A particle in a floor plan of ten rectangles

· · A B ·
· C D E F
G H · · ·
· I J · ·

The columns are 1, 4, 3, 1 and 1 wide, and the rows, from the top, 1, 2, 3 and 3 high. Bound the lowest eigenvalue λ of the continuum −∇² in the lettered region, with ψ = 0 on its walls. Is the five-point finite-difference eigenvalue a bound here?

Bounds are rounded outwards (lower ones down, upper ones up). Gaps and percentages come from the printed bounds.

Enlarging the region lowers λ, so the enclosing 10×9 box gives λ ≥ π²(1/100 + 1/81) ≥ 0.2205. Rounding it into a disc of the same area 58 also lowers it (Faber–Krahn), so λ ≥ 2.4048²π/58 ≥ 0.3132. Along a wall-to-wall chord of length ℓ, the kinetic energy is at least π²/ℓ² per unit probability. Summed over the axis-parallel chords through a point, 1/ℓ² is 1/81 + 1/64 = 145/5184 in C; 1/64 + 1/49 = 113/3136 in I; 1/64 + 1/25 = 89/1600 in H; 1/81 + 1/9 = 10/81 in D and E; 1/49 + 1/9 = 58/441 in J; 1/25 + 1/9 = 34/225 in G; and no less in A, B and F. So λ ≥ 145π²/5184 ≥ 0.2760.

The inscribed 4×8 rectangle CHI gives λ ≤ 5π²/64 ≤ 0.7711. A better trial state mixes the normalized ground states of three rectangles, each extended by zero: u₁ on CHI (4×8, level 0.7711), u₂ on IJ (7×3, level 1.299) and u₃ on GH (5×3, level 1.492). Where they overlap, (∫uᵢuⱼ, ∫∇uᵢ·∇uⱼ) is (0.291, 0.104) for u₁u₂; (0.687, 0.378) for u₁u₃. These are rounded to the safe side, and ψ = 5u₁ + u₂ + u₃ has ∫ψ² ≥ 36.78 and ∫|∇ψ|² ≤ 26.8885, so λ ≤ 0.7311.

Hersch's method gives each shared edge its own number p, and adds p∫ψ² over that edge to the energy on one side and −p∫ψ² on the other, which changes nothing in total. Each rectangle then separates into intervals with these Robin coefficients at their ends (∞ at walls), and λ is at least the lowest rectangle's level. The table gives each interval's two coefficients and its ground state, with rounded constants and coordinates measured within the rectangle, and adds up the exact levels, each rounded down.

rectangle | x ends: ground state | y ends: ground state | level ≥
A | (∞, 1.66): sin(0.884x) | (−1.07, ∞): sinh(0.461(1−y)) | 0.781 − 0.213 = 0.568
B | (−1.66, ∞): sinh(1.50(1−x)) | (0.19, ∞): sin(1.68(1−y)) | −2.261 + 2.833 = 0.572
C | (∞, 0.87): sin(0.629x) | (−0.38, ∞): sin(0.414(2−y)) | 0.395 + 0.171 = 0.566
D | (−0.87, 0.52): cosh(0.872(3−x) + 0.69) | (∞, 1.07): sin(1.16y) | −0.761 + 1.341 = 0.580
E | (−0.52, 1.56): sin(0.412(1−x) + 0.26) | (∞, −0.19): sin(0.641y) | 0.169 + 0.411 = 0.580
F | (−1.56, ∞): sinh(1.37(1−x)) | (∞, ∞): sin(πy/2) | −1.881 + 2.467 = 0.586
G | (∞, −1.17): sinh(0.726x) | (∞, ∞): sin(πy/3) | −0.528 + 1.096 = 0.568
H | (1.17, ∞): sin(0.657(4−x)) | (0.11, 0.38): cos(0.366y − 0.29) | 0.432 + 0.133 = 0.565
I | (∞, 0.74): sin(0.613x) | (∞, −0.11): sin(0.442y) | 0.375 + 0.195 = 0.570
J | (−0.74, ∞): sinh(0.721(3−x)) | (∞, ∞): sin(πy/3) | −0.520 + 1.096 = 0.576

Hence λ ≥ 0.565, set by H. Subdividing tightens this. Each row below uses the optimal p on its grid for the lower bound, and Rayleigh–Ritz with piecewise biquadratic functions for the upper one. Graded parts grow as 1:3:5:… from both ends.

parts per side | numbers p | functions | lower | upper | gap/upper | time
1 | 10 | 21 | 0.567 | 0.653 | 13% | 5 ms
2 equal | 60 | 121 | 0.594 | 0.644 | 7.8% | 10 ms
4 equal | 280 | 561 | 0.613 | 0.638 | 3.9% | 30 ms
8 equal | 1200 | 2401 | 0.624 | 0.636 | 1.9% | 90 ms
8 graded | 1200 | 2401 | 0.6294 | 0.6345 | 0.80% | 90 ms
16 graded | 4960 | 9921 | 0.6327 | 0.6343 | 0.25% | 0.4 s

The certificate's 0.565 closes 78% of the gap between Faber–Krahn's 0.3132 and the upper bound 0.6343.

On a box, the five-point Laplacian always underestimates λ. On this region it gives, in floating point:

spacing | inner points | eigenvalue | verdict
1/2 | 189 | 0.6454 | too high
1/3 | 457 | 0.6416 | too high
1/4 | 841 | 0.6395 | too high
1/6 | 1957 | 0.6375 | too high
1/8 | 3537 | 0.6365 | too high
1/12 | 8089 | 0.6356 | too high
1/16 | 14497 | 0.6352 | too high

So it is not a lower bound here.